The order of the low levels of two electrons on three charges 2/3 (line, R = 4 bohr)

Two electrons move in the continuum around fixed point charges: X(1), X(2) and X(3) lie on a line in that order, with spacing R, where R = 4. In atomic units Ĥ = h₁ + h₂ + 1/r₁₂, with h = −∇²/2 − (2/3)/r_X(1) − (2/3)/r_X(2) − (2/3)/r_X(3). Energies omit the Coulomb energy among the centres, 2·(4/9)/4 + (4/9)/8 ≈ 0.278. The point group is D∞h, of whose rotations about the z axis only multiples of 45° are used to sort the states. Levels are numbered 1¹Σg⁺, 2¹Σg⁺, … in each sector. How much of their order can be proved?

Bounds are rounded outwards (lower ones down, upper ones up). Gaps come from the printed numbers.

The states of h below −0.092 are counted by the eigenvalues above 1 of its Birman–Schwinger kernel. Expanding that in 1518 Sturmians, with a bound on the rest, shows that eigenvalue number 32 is at most 0.965, so there are only 31: 6×σg + 5×σu + 4×πu + 2×πg + 2×δg + δu + φu. Gaussian orbitals |i⟩ approximate those, and 2×πu + 2×σg + πg + 2×σu + δg more allow for correlation. Bounds on their residuals prove h ≥ Σ eᵢ|i⟩⟨i| − 0.092(1 − P), where P projects on all 43. These are the main ones used below, with their radius about the centre of charge, their mean inverse distance from each kind of centre (which shows where they sit) and their e:

orbital | √⟨r²⟩ | ⟨1/r_X(1)⟩ | ⟨1/r_X(2)⟩ | e
1σg | 2.78 | 0.29 | 0.61 | −0.5709
1σu | 4.29 | 0.42 | 0.27 | −0.4677
2σg | 4.41 | 0.39 | 0.40 | −0.3862
1πu | 4.72 | 0.20 | 0.27 | −0.2900

Without repulsion a configuration has its bare energy, the sum of its e. A state with an electron outside P is only known to lie above −0.5709 − 0.092 = −0.6629, a ceiling on every bound from these orbitals. Bazley's projection restores part of the repulsion: by Cauchy–Schwarz, 1/r₁₂ is at least the operator that is (Q r₁₂ Q)⁻¹ on a set Q of configurations and 0 elsewhere, so that replacement lowers every level. Here Q holds all 1849 products, and the true Ĥ in the same space gives upper bounds (10 s). Each gap is relative to the level's distance below the one-electron ion at −0.571.

level | leading configuration (uncertified) | its bare energy | lower | upper | gap
1¹Σg⁺ | (1σg)² 61% | −0.5709 − 0.5709 = −1.1418 | −0.874 | −0.870 | 1.3%
1³Σu⁺ | 1σg 1σu 90% | −0.5709 − 0.4677 = −1.0386 | −0.857 | −0.855 | 0.70%
1¹Σu⁺ | 1σg 1σu 80% | −0.5709 − 0.4677 = −1.0386 | −0.773 | −0.769 | 2.0%
1³Σg⁺ | 1σg 2σg 93% | −0.5709 − 0.3862 = −0.9571 | −0.749 | −0.745 | 2.3%
2¹Σg⁺ | (1σu)² 40% | −0.4677 − 0.4677 = −0.9354 | −0.736 | −0.730 | 3.8%
2³Σu⁺ | 1σu 2σg 86% | −0.4677 − 0.3862 = −0.8539 | −0.682 | −0.679 | 2.8%
1³Πu | 1σg 1πu 79% | −0.5709 − 0.2900 = −0.8609 | −0.676 | −0.674 | 1.9%

The same calculation puts every other level at −0.663 or above, so exactly 3·1 + 3·3 + 1·6 = 18 states lie lower, counting each level's spin and spatial degeneracy. The proved order is 1¹Σg⁺ < 1³Σu⁺ < 1¹Σu⁺ < 1³Σg⁺ < 2¹Σg⁺ < 2³Σu⁺ < 1³Πu.

Separate Temple–Lehmann bounds with correlated Gaussians narrow 1¹Σg⁺ to [−0.87137085, −0.87136930], 1³Σu⁺ to [−0.855454570, −0.855453826], 1¹Σu⁺ to [−0.76983392, −0.76982932] and 2¹Σg⁺ to [−0.731889, −0.731864].

Where one configuration makes up at least half of both a triplet and a singlet of the same symmetry, the best of these enclosures test Hund's rule. The means are those of the pure configuration in each spin:

configuration | levels | ⟨r₁₂⟩ | ⟨1/r₁₂⟩ | singlet − triplet | lower level
1σg 1σu | 1³Σu⁺, 1¹Σu⁺ | 5.60, 3.79 | 0.206, 0.342 | [0.085619906, 0.085625250] | triplet